A donor near a hard surface in a strong magnetic field

A unit charge sits at the origin, and the electron is kept to 0.5 < z by a hard wall, with no image forces. In effective atomic units the nonrelativistic electron has H = ½(p + A)² − 5000 − 1/r, with A = 5000(−y, x, 0), so B = 10000, and the lowest Landau level is at 0. In the 3D continuum, enclose E, the lowest level with L_z = −1.

Bounds, including those on constants and percentages, are rounded outwards (lower ones down, upper ones up), as are the least and greatest depths; even an exact value may get a small safety margin. Gaps and percentages come from the printed numbers.

Since 1/r ≤ 1/z, one-dimensional hydrogen gives E ≥ −1/2.

The Landau level n costs 10000n. Let Vₙ(z) be the attraction's element between levels 0 and n. A unit charge at the origin has V₀ = √5000·[(1 − 2ζ²)g + 2ζ]/2, with ζ = √5000·|z| and g = √π exp(ζ²) erfc ζ. That peaks at ½√(5000π) ≤ 62.7, where (Vₙ/V₀)² = 1/8, 3/64 and 25/1024 for n = 1, 2, 3, and falls as 1/|z| − 0.0002/|z|³. On n ≥ 1, a computed matrix norm gives 1/r ≤ 0.73n√B, so the attraction uses at most 0.73/√10000 ≤ 0.0074 of those levels' cost. Completing the square on them puts E between the lowest levels of the 1D wells V₀ and
  W = V₀ + Y/0.9926,  Y = Σ Vₙχₙ over all n ≥ 1.
Freezing z gives χₙ = Vₙ/(10000n), and Schur's test allows the smoothed χₙ = (10000n + ½p_z²)⁻¹Vₙ, taken on the whole line. The table's Y is summed from unrounded Vₙ.
z | axial attraction | V₀ | V₁ | V₂ | frozen Y | smoothed Y
0.5 | 2.00 | 2.00 | 0.00113 | 1.6e-6 | 1.3e-10 | 1.3e-10
0.505 | 1.98 | 1.98 | 0.00109 | 1.6e-6 | 1.2e-10 | 1.2e-10
0.51 | 1.96 | 1.96 | 0.00106 | 1.5e-6 | 1.1e-10 | 1.1e-10
0.52 | 1.92 | 1.92 | 0.00100 | 1.4e-6 | 1.0e-10 | 1.0e-10
0.54 | 1.85 | 1.85 | 8.95e-4 | 1.1e-6 | 8.0e-11 | 8.0e-11
0.6 | 1.67 | 1.67 | 6.53e-4 | 6.6e-7 | 4.3e-11 | 4.3e-11
0.9 | 1.11 | 1.11 | 1.94e-4 | 8.8e-8 | 3.8e-12 | 3.8e-12

The nodes of u″ = −q²u, q² = 2(depth + ε), count the levels below ε. Take ε = −0.282 with the frozen W's greatest depth in each step, and ε = −0.211 with V₀'s least. Start from u(0.5) = 0, and carry q and u′/u unrounded.
z | greatest | q | final u′/u | least | q | final u′/u
0.5 to 0.9 | 2 | 1.85 | 2.02 | 1.11 | 1.34 | 2.26
0.9 to 1.1 | 1.12 | 1.29 | 1.19 | 0.908 | 1.18 | 1.35
1.1 to 1.3 | 0.911 | 1.12 | 0.751 | 0.767 | 1.05 | 0.883
1.3 to 1.5 | 0.77 | 0.988 | 0.480 | 0.664 | 0.952 | 0.593
1.5 to 1.7 | 0.667 | 0.877 | 0.296 | 0.587 | 0.867 | 0.394
1.7 to 1.9 | 0.59 | 0.785 | 0.162 | 0.526 | 0.794 | 0.247
1.9 to 2.2 | 0.528 | 0.701 | 0.0117 | 0.454 | 0.697 | 0.0925
2.2 to 2.4 | 0.456 | 0.590 | −0.0580 | 0.416 | 0.640 | 0.00985
2.4 to 2.7 | 0.418 | 0.522 | −0.143 | 0.37 | 0.564 | −0.0862
2.7 to 3 | 0.372 | 0.424 | −0.206 | 0.332 | 0.492 | −0.164
3 to 3.4 | 0.334 | 0.322 | −0.270 | 0.293 | 0.405 | −0.246
3.4 to 3.9 | 0.295 | 0.161 | −0.328 | 0.256 | 0.300 | −0.333
3.9 to 4.6 | 0.257 | 0.224i | −0.379 | 0.217 | 0.110 | −0.445
4.6 to 5.7 | 0.218 | 0.358i | −0.406 | 0.174 | 0.272i | −0.697
Beyond 5.7 the depths 0.176 and 0 add a node if u′/u < −0.460 and −0.650. With 0 and 1 nodes, −0.282 ≤ E ≤ −0.211.

With fine steps, and χ₁ to χ_N smoothed and used in the trial f(z)(|0⟩ + Σχₙ|n⟩):
N | lower | upper | gap/binding | seconds
0 | −0.244523 | −0.244490 | 0.013% | 0.1
1 | −0.244523 | −0.244490 | 0.013% | 0.1
Relative gaps use the electron's binding energy at the best upper bound, 0.24449. The adiabatic approximation, which keeps V₀ alone, has its level between −0.244523 and −0.244490. So the fine steps account for a gap of at most 0.014%, and that approximation misses at most 0.014% of the binding. The binding energy is overstated 2.0 times by 1/r ≤ 1/z.

The adiabatic state has ⟨V₀⟩ ≈ 0.393, ⟨z⟩ ≈ 3.1 and √⟨z²⟩ ≈ 3.41 (uncertified), and rms distance from the axis √(4/10000) ≈ 0.0200.

Varying the wall's z:
wall's z | lower | upper
1 | −0.180371 | −0.180348
0 | −0.497852 | −0.497772
−0.2 | −5.94230 | −5.94146
−0.5 | −10.57540 | −10.57446
−1 | −10.91135 | −10.91044
−2 | −10.91547 | −10.91456